Ground state of a quantum graph with four independent loops and three Dirichlet ends

The wires are AB, AD, AI, BC, BF, CF, DE, DH, EG, EH, GI, HI, CO, FO, GO of length 1. On each, the Hamiltonian is −d²/dx². At an end marked O, ψ = 0. At the vertices A to I, ψ is continuous and its outgoing slopes add up to zero. Bound the lowest level λ₁.

Bounds are rounded outwards (lower ones down, upper ones up), and the tabulated energies are rounded up. Gaps come from the printed bounds.

The total length is 15, and every point has two routes to O that share no wire, so rearrangement onto an interval gives λ₁ ≥ π²/225 ≥ 0.0438.

The torsion function w solves −w″ = 1. Its vertex values, named after the vertices, obey Σ(own − neighbour's)/ℓ = Σℓ/2, summed over a vertex's wires, of lengths ℓ:

6A − 2B − 2D − 2I = 3
−2A + 6B − 2C − 2F = 3
−2B + 6C − 2F = 3
−2A + 6D − 2E − 2H = 3
−2D + 6E − 2G − 2H = 3
−2B − 2C + 6F = 3
−2E + 6G − 2I = 3
−2D − 2E + 6H − 2I = 3
−2A − 2G − 2H + 6I = 3

So (A, B, C, D, E, F, G, H, I) = (4860, 3300, 2085, 5454, 5154, 2085, 3660, 5478, 4956)/580.

wire | ℓ | w, with x from the first end | maximum | ∫w | ∫w²
AB | 1 | 243/29 − 127x/58 − x²/2 | 243/29 at A | 7.118 | 51.27
AD | 1 | 243/29 + 221x/145 − x²/2 | 9.403 at D | 8.975 | 80.63
AI | 1 | 243/29 + 193x/290 − x²/2 | 8.601 at x = 193/290 | 8.545 | 73.03
BC | 1 | 165/29 − 185x/116 − x²/2 | 165/29 at B | 4.726 | 22.70
BF | 1 | 165/29 − 185x/116 − x²/2 | 165/29 at B | 4.726 | 22.70
CF | 1 | 417/116 + x/2 − x²/2 | 3.720 at x = 1/2 | 3.678 | 13.53
DE | 1 | 2727/290 − x/58 − x²/2 | 9.403 at D | 9.228 | 85.18
DH | 1 | 2727/290 + 157x/290 − x²/2 | 9.550 at x = 157/290 | 9.507 | 90.39
EG | 1 | 2577/290 − 301x/145 − x²/2 | 8.886 at E | 7.682 | 59.56
EH | 1 | 2577/290 + 307x/290 − x²/2 | 9.445 at H | 9.249 | 85.57
GI | 1 | 183/29 + 793x/290 − x²/2 | 8.545 at I | 7.511 | 56.83
HI | 1 | 2739/290 − 2x/5 − x²/2 | 9.445 at H | 9.078 | 82.48
CO | 1 | 417/116 − 359x/116 − x²/2 | 3.595 at C | 1.881 | 4.62
FO | 1 | 417/116 − 359x/116 − x²/2 | 3.595 at F | 1.881 | 4.62
GO | 1 | 183/29 − 337x/58 − x²/2 | 183/29 at G | 3.239 | 13.81

For a positive function, the least value of −w″/w is a lower bound (Barta), so λ₁ ≥ 1/max w ≥ 0.1047. As a trial state, w gives λ₁ ≤ ∫w/∫w² ≈ 97.02/746.9, at most 0.1299.

Grounding one more vertex (ψ = 0 there) gives a lowest level of at most λ₂. The new torsion function peaks at 137/40 for A, 6.620 for B, 8.298 for C, 2.612 for D, 3.314 for E, 8.298 for F, 4.584 for G, 2.997 for H and 3.108 for I. With D grounded it has A = 135/61, B = 159/61, C = 501/244, E = 219/122, F = 501/244, G = 237/122, H = 237/122, I = 309/122 and peaks on AB, so Barta gives λ₂ ≥ 0.382.

The energy of w is 97.02/746.9 ≈ 0.1299, and its variance is 15/746.9 − 0.1299² ≈ 0.00321. Temple's bound is 0.1299 − 0.00321/(0.382 − 0.1299), so λ₁ ≥ 0.1171, above Barta's 0.1047. Each further step solves −v″ = w and replaces w by v. The table gives its energy and variance, and Temple's bound both with λ₂ ≥ 0.382 and with λ₂ ≥ 0.626, which an exact count of levels proves.

step | upper | variance | lower, with 0.382 | with 0.626 | smaller gap/upper | time so far
1 | 0.1299 | 0.00321 | 0.1171 | 0.1234 | 5.0% | <1 ms
2 | 0.126857 | 5.9×10⁻⁵ | 0.12662 | 0.12673 | 0.10% | 3 ms
3 | 0.1267470 | 2.3×10⁻⁶ | 0.1267379 | 0.1267423 | 0.0037% | 5 ms
4 | 0.126742572 | 9.4×10⁻⁸ | 0.12674220 | 0.12674238 | 0.00015% | 8 ms